Temple's inequality by Wick ordering in two dimensions

(a) A particle in two dimensions has H = −∇² + V with V = x⁴/10 + 2x²y² + 2y⁴ + 4y² (ħ²/2m = 1). E₀ is its lowest energy. Enclose E₀ from the mean and variance of H in a Gaussian.
(b) As in (a), with V = x⁴/4 + 2x²y² + 2y⁴ + 4y².
(c) As in (a), with V = x⁴ + 2x²y² + 2y⁴ + 4y².

Bounds are rounded outwards (lower ones down, upper ones up), and energy variances are rounded up. Gaps and percentages come from the rounded numbers as printed.

(a) The ground state is unchanged by every reversal of coordinates that keeps V; let E₁ be the next such level. With V₀ = 9x²/16 + 25y²/4,
  V − V₀ = (1/10)(x² + 5y²/2 − 45/16)² + (11/8)(y² − 27/88)² + 3x²y²/2 − 81/88
V₀'s first such excited state is the one that grows as x² times its Gaussian, at 3/4 + 5/2 + 3/2 + 3/2 = 25/4, so E₁ ≥ 25/4 − 81/88 > 53/10 = ρ. If E₁ ≥ ρ, then (H − E₀)(H − ρ) ≥ 0, so a state of mean energy η < ρ and variance σ² gives Temple's bounds η − σ²/(ρ − η) ≤ E₀ ≤ η.

If a Gaussian φ² gives x the variance α, the Wick powers :x²: = x² − α, :x³: = x³ − 3αx and :x⁴: = x⁴ − 6αx² + 3α² are orthogonal, with ⟨(:xⁿ:)²⟩ = n!αⁿ. Mixed powers are their products. In them, the constant term of Hφ/φ is η and the rest gives σ².

Take φ = e^(−x²/2 − 3y²/2), with variances (1/2, 1/6). Then
  Hφ/φ = x⁴/10 + 2x²y² + 2y⁴ − x² − 5y² + 4
    = (1/10):x⁴: + 2:x²y²: + 2:y⁴: − (11/30):x²: − 2:y²: + 123/40
  σ² = (1/10)²(3/2) + 2²(1/36) + 2²(1/54) + (11/30)²(1/2) + 2²(1/18) ≤ 0.49
with 45% of that from :y²:. So η = 123/40 and E₀ ≥ 123/40 − 0.49/(53/10 − 123/40) = 10163/3560 > 2.854.

Take φ = e^(−x²/2 − 4y²/3), with variances (1/2, 3/16). Then
  Hφ/φ = x⁴/10 + 2x²y² + 2y⁴ − x² − 28y²/9 + 11/3
    = (1/10):x⁴: + 2:x²y²: + 2:y⁴: − (13/40):x²: + (5/36):y²: + 5869/1920
  σ² = (1/10)²(3/2) + 2²(9/256) + 2²(243/8192) + (13/40)²(1/2) + (5/36)²(9/128) ≤ 0.329
with 43% of that from :x²y²:. So η = 5869/1920 and E₀ ≥ 5869/1920 − 0.329/(53/10 − 5869/1920) > 2.910.

So 2.910 ≤ E₀ ≤ 3.057, a gap of 4.9% of the zero-point energy. Numerically (uncertified) E₀ ≈ 3.0255. On the same scale the lower bounds 2.854 and 2.910 miss it by 5.7% and 3.8%, and the upper bounds 3.075 and 3.057 by 1.6% and 1.0%.

(b) With V₀ = x² + 25y²/4,
  V − V₀ = (1/4)(x² + 2y² − 2)² + (y² − 1/8)² + x²y² − 65/64
V₀'s first such excited state is the one that grows as x² times its Gaussian, at 1 + 5/2 + 2 + 2 = 15/2, so E₁ ≥ 15/2 − 65/64 > 32/5 = ρ.

Take φ = e^(−x²/2 − 3y²/2), with variances (1/2, 1/6). Then
  Hφ/φ = x⁴/4 + 2x²y² + 2y⁴ − x² − 5y² + 4
    = (1/4):x⁴: + 2:x²y²: + 2:y⁴: + (1/12):x²: − 2:y²: + 51/16
  σ² = (1/4)²(3/2) + 2²(1/36) + 2²(1/54) + (1/12)²(1/2) + 2²(1/18) ≤ 0.505
with 44% of that from :y²:. So η = 51/16 and E₀ ≥ 51/16 − 0.505/(32/5 − 51/16) = 62303/20560 > 3.030.

Take φ = e^(−x²/2 − 11y²/8), with variances (1/2, 2/11). Then
  Hφ/φ = x⁴/4 + 2x²y² + 2y⁴ − x² − 57y²/16 + 15/4
    = (1/4):x⁴: + 2:x²y²: + 2:y⁴: + (5/44):x²: − (67/176):y²: + 6137/1936
  σ² = (1/4)²(3/2) + 2²(4/121) + 2²(384/14641) + (5/44)²(1/2) + (67/176)²(8/121) ≤ 0.347
with 38% of that from :x²y²:. So η = 6137/1936 and E₀ ≥ 6137/1936 − 0.347/(32/5 − 6137/1936) > 3.062.

So 3.062 ≤ E₀ ≤ 3.170, a gap of 3.4% of the zero-point energy. Numerically (uncertified) E₀ ≈ 3.1497. On the same scale the lower bounds 3.030 and 3.062 miss it by 3.8% and 2.8%, and the upper bounds 3.188 and 3.170 by 1.2% and 0.64%.

(c) With V₀ = 4x² + 9y²,
  V − V₀ = (x² + y² − 2)² + (y² − 1/2)² − 17/4
V₀'s first such excited state is the one that grows as x² times its Gaussian, at 2 + 3 + 4 + 4 = 13, so E₁ ≥ 13 − 17/4 = 35/4 = ρ.

Take φ = e^(−x² − 3y²/2), with variances (1/4, 1/6). Then
  Hφ/φ = x⁴ + 2x²y² + 2y⁴ − 4x² − 5y² + 5
    = :x⁴: + 2:x²y²: + 2:y⁴: − (13/6):x²: − (5/2):y²: + 173/48
  σ² = (3/32) + 2²(1/144) + 2²(1/54) + (13/6)²(1/8) + (5/2)²(1/18) ≤ 1.13
with 52% of that from :x²:. So η = 173/48 and E₀ ≥ 173/48 − 1.13/(35/4 − 173/48) > 3.384.

Take φ = e^(−3x²/4 − 11y²/8), with variances (1/3, 2/11). Then
  Hφ/φ = x⁴ + 2x²y² + 2y⁴ − 9x²/4 − 57y²/16 + 17/4
    = :x⁴: + 2:x²y²: + 2:y⁴: + (5/44):x²: − (377/528):y²: + 3393/968
  σ² = (8/27) + 2²(16/1089) + 2²(384/14641) + (5/44)²(2/9) + (377/528)²(8/121) ≤ 0.497
with 60% of that from :x⁴:. So η = 3393/968 and E₀ ≥ 3393/968 − 0.497/(35/4 − 3393/968) > 3.410.

So 3.410 ≤ E₀ ≤ 3.506, a gap of 2.8% of the zero-point energy. Numerically (uncertified) E₀ ≈ 3.4778. On the same scale the lower bounds 3.384 and 3.410 miss it by 2.7% and 1.9%, and the upper bounds 3.605 and 3.506 by 3.7% and 0.81%.